Quantum Max Cut on a graph with 6 vertices and 10 edges

On 6 qubits, hᵢⱼ = (1 − SWAPᵢⱼ)/2 projects on a singlet. Bound the top eigenvalue λ of Σ hᵢⱼ over the 10 edges 1–2, 1–3, 2–3, 2–5, 3–4, 3–5, 3–6, 4–5, 4–6, 5–6.

Bounds are rounded outwards (lower ones down, upper ones up). Percentages come from the printed bounds, and the share of λ that the matching achieves is rounded down.

Any state's score bounds λ from below. A maximum cut, {1,5,6} | {2,3,4}, misses 2–3, 3–4, 5–6, and scores 7/2 as a product state. Singlets on the matching 1–2, 3–6, 4–5 leave 1/4 on the other edges, and score 3 + 7/4 = 4.75.

From above, a star of d edges has Σh ≤ (d+1)/2, so the positive parts of 2⟨h⟩ − 1 form a fractional matching. Its dual, yᵢ + yⱼ ≥ 1 with y = 1/2 on every vertex, gives λ ≤ (10 + 3)/2 = 6.5.

Squares of Hermitian operators are nonnegative, and expand by h² = h and {hᵢⱼ, hᵢₖ} = (hᵢⱼ + hᵢₖ − hⱼₖ)/2.
  (9 − 4(h₂₅ + h₃₅ + h₄₅ + h₅₆))² = 81 − 32(h₂₅ + h₃₅ + h₄₅ + h₅₆) − 8(h₂₃ + h₂₄ + h₂₆ + h₃₄ + h₃₆ + h₄₆), weight 3
  (3 − 2(h₁₂ + h₁₃ + h₂₃))² = 9 − 6(h₁₂ + h₁₃ + h₂₃), weight 16
  (3 − 2(h₃₄ + h₃₆ + h₄₆))² = 9 − 6(h₃₄ + h₃₆ + h₄₆), weight 12
The weighted sum is ≥ 0, with constant 3×81 + 16×9 + 12×9 = 495. Dropping non-edges, each coefficient of −h should reach 96:
  1–2: 16×6 = 96
  1–3: 16×6 = 96
  2–3: 3×8 + 16×6 = 120
  2–5: 3×32 = 96
  3–4, 3–6: 3×8 + 12×6 = 96
  3–5: 3×32 = 96
  4–5, 5–6: 3×32 = 96
  4–6: 3×8 + 12×6 = 96
So λ ≤ 495/96 < 5.1563.

Diagonalization certifies 4.99999 ≤ λ ≤ 5.00001. Measured from the lower end, the stars are 30% off and these squares 3.1%. At level k of a hierarchy, a semidefinite program finds the best sum of squares of degree-k polynomials in Paulis or swaps:
  Pauli level 1 (11 moments): λ ≤ 5.8751, 18% off
  swap level 1 (38 moments): λ ≤ 5.00001, <0.001% off
  Pauli level 2 (38 moments): λ ≤ 5.00001, <0.001% off
  swap level 2 (47 moments, 0.1 s): λ ≤ 5.00001, <0.001% off

Total spin 3 scores 0. For each lower total spin S, the top eigenvalue, and its bound from swap level 1 with ⟨hS²⟩ = S(S+1)⟨h⟩ imposed:
  S = 2, irrep [5,1], dimension 6 − 1 = 5: 3; bound 3.001
  S = 1, irrep [4,2], dimension 15 − 6 = 9: x/2 ≈ 4.585, where x³ − 22x² + 158x − 370 = 0; bound 4.586
  S = 0, irrep [3,3], dimension 20 − 15 = 5: 5; bound 5.001
Only S = 0 has a bound reaching λ.

By the printed squares alone, the matching achieves 4.75/5.1563 ≥ 92.1% of λ.